Ground-state bootstrap of an anharmonic well in a magnetic field

A spinless particle of unit mass and charge moves in ℝ², with ħ = 1, in a uniform field B = 0.5 across the plane. H = ½(p − A)² + V, with A = ½B(−y, x) and
  V = −x² + x⁴ + y⁴ + 0.5x²y.
Bound the ground energy E₀ on both sides.

Bounds, including those on V and trial energies, are rounded outwards (lower ones down, upper ones up). Widths and growth factors come from the printed numbers, and keep two significant digits.

Expanded,
  H = 0.5p_x² + 0.5p_y² − 0.25xp_y + 0.25yp_x + x⁴ + y⁴ + 0.5x²y − 0.96875x² + 0.03125y².
Means are averaged over the symmetry x → −x with complex conjugation. The equations of motion are
  i[H, x] = p_x + 0.25y
  i[H, y] = p_y − 0.25x
  i[H, p_x] = 0.25p_y − 4x³ − xy + 1.9375x
  i[H, p_y] = −0.25p_x − 4y³ − 0.5x² − 0.0625y
and stationarity gives
  O = x: ⟨p_x⟩ + 0.25⟨y⟩ = 0
  O = p_y: (−4⟨p_x⟩ − 64⟨y³⟩ − 8⟨x²⟩ − ⟨y⟩)/16 = 0
  O = xy: ⟨xp_y⟩ + ⟨yp_x⟩ − 0.25⟨x²⟩ + 0.25⟨y²⟩ = 0
  O = xp_x: (16⟨p_x²⟩ + 4⟨xp_y⟩ + 4⟨yp_x⟩ − 64⟨x⁴⟩ − 16⟨x²y⟩ + 31⟨x²⟩)/16 = 0
  O = yp_y: (16⟨p_y²⟩ − 4⟨xp_y⟩ − 4⟨yp_x⟩ − 64⟨y⁴⟩ − 8⟨x²y⟩ − ⟨y²⟩)/16 = 0
No operator lowers the ground energy, so ⟨O†[H, O]⟩ ≥ 0:
  O = x − iy: −⟨xp_y⟩ + ⟨yp_x⟩ + 0.25⟨x²⟩ + 0.25⟨y²⟩ + 1 ≥ 0
  O = p_x + ip_y: (−4⟨p_x²⟩ − 4⟨p_y²⟩ + 64⟨x³p_y⟩ − 64⟨y³p_x⟩ − 8⟨x²p_x⟩ + 16⟨xyp_y⟩ − 31⟨xp_y⟩ − ⟨yp_x⟩ + 96⟨x²⟩ + 96⟨y²⟩ + 8⟨y⟩ − 15)/16 ≥ 0
  O = p_x − ip_y: (4⟨p_x²⟩ + 4⟨p_y²⟩ − 64⟨x³p_y⟩ + 64⟨y³p_x⟩ + 8⟨x²p_x⟩ − 16⟨xyp_y⟩ + 31⟨xp_y⟩ + ⟨yp_x⟩ + 96⟨x²⟩ + 96⟨y²⟩ + 8⟨y⟩ − 15)/16 ≥ 0
  O = p_x − ix: (−32⟨p_x²⟩ + 8⟨xp_y⟩ − 8⟨yp_x⟩ − 128⟨x⁴⟩ − 32⟨x²y⟩ + 254⟨x²⟩ + 16⟨y⟩ − 15)/32 ≥ 0
  O = p_y − iy: (−32⟨p_y²⟩ + 8⟨xp_y⟩ − 8⟨yp_x⟩ − 128⟨y⁴⟩ − 16⟨x²y⟩ + 190⟨y²⟩ + 17)/32 ≥ 0
Products of x and p are Weyl-ordered.

The lowest Landau level and V ≥ −0.335, which a sum of squares proves, give E₀ ≥ −0.085. With mixed moments, H equals 0.4 + v†Gv, where the positive pivots of G's Gaussian elimination show that it is a sum of squares:
  v = (ip_y, p_x, y², x², y, ix, 1), G = [0.5, 0.121, −0.109, 0.191, 0.626, −0.125, −0.04; 0.121, 0.5, 0, 0, 0.125, −0.389, 0; −0.109, 0, 1, 0, 0, 0.007, −0.391; 0.191, 0, 0, 1, 0.25, −0.013, −0.639; 0.626, 0.125, 0, 0.25, 0.81325, −0.137, −0.109; −0.125, −0.389, 0.007, −0.013, −0.137, 0.30925, 0.003; −0.04, 0, −0.391, −0.639, −0.109, 0.003, 0.615], pivots ≈ 0.50, 0.47, 0.97, 0.92, 0.0085, 0.0045, 0.050
So E₀ ≥ 0.4.

By themselves, squares O†O with O above weight 2 add nothing, since their leading terms can't cancel. They count in the rows that impose both ⟨O†O⟩ ≥ 0 and ⟨O†[H, O]⟩ ≥ 0. The weights are 1 for x and y and 2 for each momentum. The table has the least and greatest ⟨H⟩ that the constraints allow, for all O up to a weight, from exactly checked semidefinite duals. The width between them is relative to E₀ − min V ≈ 1.35.

constraints | free moments | lower | upper | width | seconds
squares only | 16 | 0.45 | none | — | 0.01
both, weight 2 | 13 | 0.45 | 1.66 | 0.90 | 0.02
both, weight 3 | 27 | 1.006 | 1.13 | 0.092 | 0.06
both, weight 4 | 43 | 1.016835 | 1.0205 | 0.0027 | 0.3
both, weight 5 | 70 | 1.01690638 | 1.016921 | 1.1×10⁻⁵ | 2
both, weight 6 | 99 | 1.01690673 | 1.01690682 | 6.7×10⁻⁸ | 9

A trial state with 46 oscillator states a mode gives E₀ ≤ 1.01690674. With constraints left out at weight 4, each bound's distance from the opposite end of the best interval, [1.01690673, 1.01690674], grows by the factor in brackets:

restriction | lower | upper
momenta appear in no product | 0.997 (×280) | 1.64 (×170)
no product of two momenta | 1.01625 (×9.2) | 1.0211 (×1.2)
no O above weight 2 mixes variables | 1.01632 (×8.2) | 1.0265 (×2.7)
⟨O†[H, O]⟩ ≥ 0 only to weight 3, stationarity kept | 1.006 (×150) | 1.13 (×31)
⟨O†O⟩ only to weight 3 | 1.0081 (×120) | 1.076 (×16)

With ⟨H⟩ at most the trial state's energy, the constraints bound other means, beside uncertified values.

mean of | certified at weight 4 | an optimum with squares only
L = xp_y − yp_x | [0.00718, 0.00755] | 0.019
x² + y² | [0.67499, 0.67578] | 1.04
y | [−0.06477, −0.06422] | −0.071
x² − y² | [0.09758, 0.09848] | 0.27
(x² + y²)² | [0.8256, 0.8272] | 1.10

The trial states (x + iy)ᵐ exp(−(x² + y²)/4v) have energies
  m = 0: 0.25/v − 0.9375v + 6v² ≤ 1.093 at v = 0.3
  m = 1: 0.5/v − 0.25 − 1.875v + 18v² ≤ 2.403 at v = 0.26
At B = 0, weight 4 and a trial state put the ground energy in [0.996564, 0.996633], so the diamagnetic shift is in [0.0202737, 0.0203428]. In other fields, at weight 4:

B | E₀ | ⟨xp_y − yp_x⟩
0.25 | [1.0016, 1.0055] | [0.0027, 0.0047]
0.75 | [1.0419, 1.0455] | [0.0097, 0.0125]
1 | [1.0766, 1.0801] | [0.0132, 0.0165]